Exactly solvable pieces for the spin-3/2 Heisenberg model on the checkerboard lattice, J = (1, 3/4)

Spins 3/2 sit on the infinite checkerboard lattice (a square lattice with both diagonals in every other square). Its 2D cell has two sites (A1, A2), and A2(1,0) is A2 shifted by (1,0) cells. Each cell's six bonds form two symmetry classes:
class 1, J₁ = 1: A1–A2, A1–A2(1,0), A1–A2(0,1), A1–A2(1,1) (making a connected net)
class 2, J₂ = 3/4: A1–A1(0,1), A2–A2(1,0) (making chains)
H = Σ J Sᵢ·Sⱼ counts each bond once, with ħ = 1. Bound the ground-state energy per site, e.

Decimal bounds are rounded outwards (lower ones down, upper ones up). Gaps and percentages come from the printed numbers.

Let cₖ be the mean of ⟨S·S⟩ over class k. The classes have 2 and 1 bonds per site, so e = 2c₁ + (3/4)c₂. An operator inequality on a small piece, averaged over its symmetry copies, constrains c₁ and c₂ in any state. Minimizing e under such constraints gives a lower bound. A piece's sites are numbered as listed, and a sum of spins shares its letter with its quantum number.

Single bonds allow −15/4 ≤ c₁, c₂ ≤ 9/4, so e ≥ −165/16, with the optimum c = (−15/4, −15/4).

Stars.
(a) On the four-arm star {A1, A2, A2(1,0), A2(0,1), A2(1,1)}, K = S₂+S₃+S₄+S₅ and T = S₁+K give S₁·K = (1/2)T(T+1) − (1/2)K(K+1) − 15/8, with minimum −21/2 at (K, T) = (6, 9/2) (next −9 at (5, 7/2), then −15/2 at (4, 5/2)). Its four bonds of class 1 give 4c₁ ≥ −21/2, which the last optimum's −15 violates.
(b) On the six-arm star {A1, A2, A1(0,1), A1(0,−1), A2(1,0), A2(0,1), A2(1,1)}, K = S₂+…+S₇ and T = S₁+K give S₁·K = (1/2)T(T+1) − (1/2)K(K+1) − 15/8, with minimum −15 at (K, T) = (9, 15/2) (next −27/2 at (8, 13/2), then −12 at (7, 11/2)). Its bonds 1–2, 1–5, 1–6, 1–7 (class 1) and 1–3, 1–4 (class 2) give 4c₁ + 2c₂ ≥ −15, which the last optimum's −45/2 violates.
By (a) and (b), e = (1/8)(4c₁) + (3/8)(4c₁ + 2c₂) ≥ −21/16 − 45/8 = −111/16, now at c = (−21/8, −9/4).

Simplices.
(c) On the tetrahedron {A1, A2, A1(0,−1), A2(1,0)}, T = S₁+S₂+S₃+S₄ gives S₁·S₂ + S₁·S₃ + S₁·S₄ + S₂·S₃ + S₂·S₄ + S₃·S₄ = (1/2)T(T+1) − 15/2, with minimum −15/2 at T = 0 (next −13/2 at 1, then −9/2 at 2). Its bonds 1–2, 1–4, 2–3, 3–4 (class 1) and 1–3, 2–4 (class 2) give 4c₁ + 2c₂ ≥ −15/2, which the last optimum's −15 violates.
By (a) and (c), e = (1/8)(4c₁) + (3/8)(4c₁ + 2c₂) ≥ −21/16 − 45/16 = −33/8, now at c = (−21/8, 3/2).

Complete multipartite pieces gain nothing, as c = (−21/8, 3/2) still satisfies both inequalities kept for these pieces: 2c₁ + 2c₂ ≥ −12, from equal weights on the square {A1, A2, A1(0,−1), A2(1,0)} (opposite corners first); and 4c₁ ≥ −12, from equal weights on the square {A1, A1(1,0), A2(1,0), A2(1,1)} (opposite corners first).

Pieces with weighted inner bonds.
(d) On the bow tie {A1, A2, A2(1,0), A2(0,1), A2(1,1)}, K = S₂+S₃, L = S₄+S₅, M = K+L and T = S₁+M give 2S₁·M + S₄·S₅ + S₂·S₃ = T(T+1) − M(M+1) + (1/2)L(L+1) + (1/2)K(K+1) − 45/4, with minimum −33/2 at (K, L, M, T) = (2, 2, 4, 5/2), (2, 3, 5, 7/2) and (3, 3, 6, 9/2) (next −31/2 at (1, 2, 3, 3/2) and (1, 3, 4, 5/2)), up to swapping like groups of sites. Its bonds 1–2, 1–3, 1–4, 1–5 (class 1) and 2–3, 4–5 (class 2), counted with their weights, give 8c₁ + 2c₂ ≥ −33/2, which the last optimum's −18 violates.
(e) On the 7-site piece {A1, A2, A1(0,−1), A2(1,0), A1(0,1), A2(0,1), A2(1,1)}, K = S₂+S₃+S₄, L = S₅+S₆+S₇, M = K+L and T = S₁+M give 5S₁·M + 3(S₅·S₆ + S₅·S₇ + S₆·S₇) + 3(S₂·S₃ + S₂·S₄ + S₃·S₄) = (5/2)T(T+1) − (5/2)M(M+1) + (3/2)L(L+1) + (3/2)K(K+1) − 345/8, with minimum −105/2 at (K, L, M, T) = (3/2, 3/2, 3, 3/2), (3/2, 5/2, 4, 5/2) and (5/2, 5/2, 5, 7/2) (next −99/2), up to swapping like groups of sites. Its eight class-1 and four class-2 bonds, counted with their weights, give 32c₁ + 16c₂ ≥ −105/2, which the last optimum's −60 violates.
By (d) and (e), e = (1/8)(8c₁ + 2c₂) + (1/32)(32c₁ + 16c₂) ≥ −33/16 − 105/64 = −237/64, now at c = (−159/64, 27/16).

Trial states give upper bounds.
Put A2 down and A1 up in every cell. Then 4 of 4 and 0 of 2 bonds are antiparallel, so c = (−9/4, 9/4) and e ≤ −45/16 = −2.8125.
On each antiparallel bond, with i up and j down, now apply exp(−2iθ SˣᵢSʸⱼ), and write s = sin θ, u = cos θ. These gates commute, and a partner of spin S shortens a site's mean spin by u^(2S). Summing 2S over a site's partners gives m = 12. With g = uᵐ⁻¹, a gated bond's ⟨S·S⟩ is multiplied by gᵢgⱼ + s(gᵢ + gⱼ), and any other's by u^(2S) for each partner that its ends don't share:
  c₁ = −(9/4)u²² − (9/2)su¹¹
  c₂ = (9/4)u¹²
At s = 0.11, c ≈ (−2.43094, 2.09151) and e ≤ −3.2932.
Or isolate the square {A1, A1(1,0), A2(1,0), A2(1,1)}, repeated by (1,1) and (1,−1). Rotation-averaged ground states make all other bonds vanish. On {A1, A1(1,0), A2(1,0), A2(1,1)}, K = S₁+S₂, L = S₃+S₄ and T = K+L give K·L = (1/2)T(T+1) − (1/2)L(L+1) − (1/2)K(K+1), with minimum −12 at (K, L, T) = (3, 3, 0). So e ≤ (−12)/4 = −3.

Each row keeps the pieces above it, except in the last column. Gaps run from the exact fractions above to the −3.2932 of the gated state, relative to its magnitude.
pieces added | inequalities kept for these pieces (the strongest for each left side) | e ≥ | gap | e ≥ from these and single bonds
single bonds | 4 | −10.3125 | 213% | −10.3125
stars | 6 | −6.9375 | 111% | −6.9375
simplices | 1 | −4.1250 | 25% | −4.3125
complete multipartite pieces | 2 | −4.1250 | 25% | −8.2500
pieces with weighted inner bonds | 85 | −3.7032 | 12% | −3.7032
The last column also rests on:
  for simplices, e = (1/4)(−c₂) + (1/2)(4c₁ + 2c₂) ≥ −9/16 − 15/4 = −69/16
  for complete multipartite pieces, e = (3/8)(2c₁ + 2c₂) + (5/16)(4c₁) ≥ −9/2 − 15/4 = −33/4
Of the inequalities kept in all rows together, 87 aren't printed above, as no bound in the table needs them.

So −3.7032 ≤ e ≤ −3.2932. The gated state leaves slack 1.2355 in (d) and 8.1741 in (e). Multiplied by 1/8 and 1/32, that is 38% and 62% of the gap of 0.4100. With e ≤ −3.2932, single bonds and the lettered inequalities force −2.625 ≤ c₁ ≤ −1.664; c₂ ≥ 0.047.

Varying J₂ alone also uses:
  2c₂ ≥ −6, from equal weights on the two-arm star {A1, A1(0,1), A1(0,−1)}
The bound is then a broken line:
J₂ | optimal c | e ≥
0 to 1/2 | (−21/8, 9/4) | −21/4 + (9/4)J₂
1/2 to 1 | (−159/64, 27/16) | −159/32 + (27/16)J₂
1 to 2 | (−9/64, −3) | −9/32 − 3J₂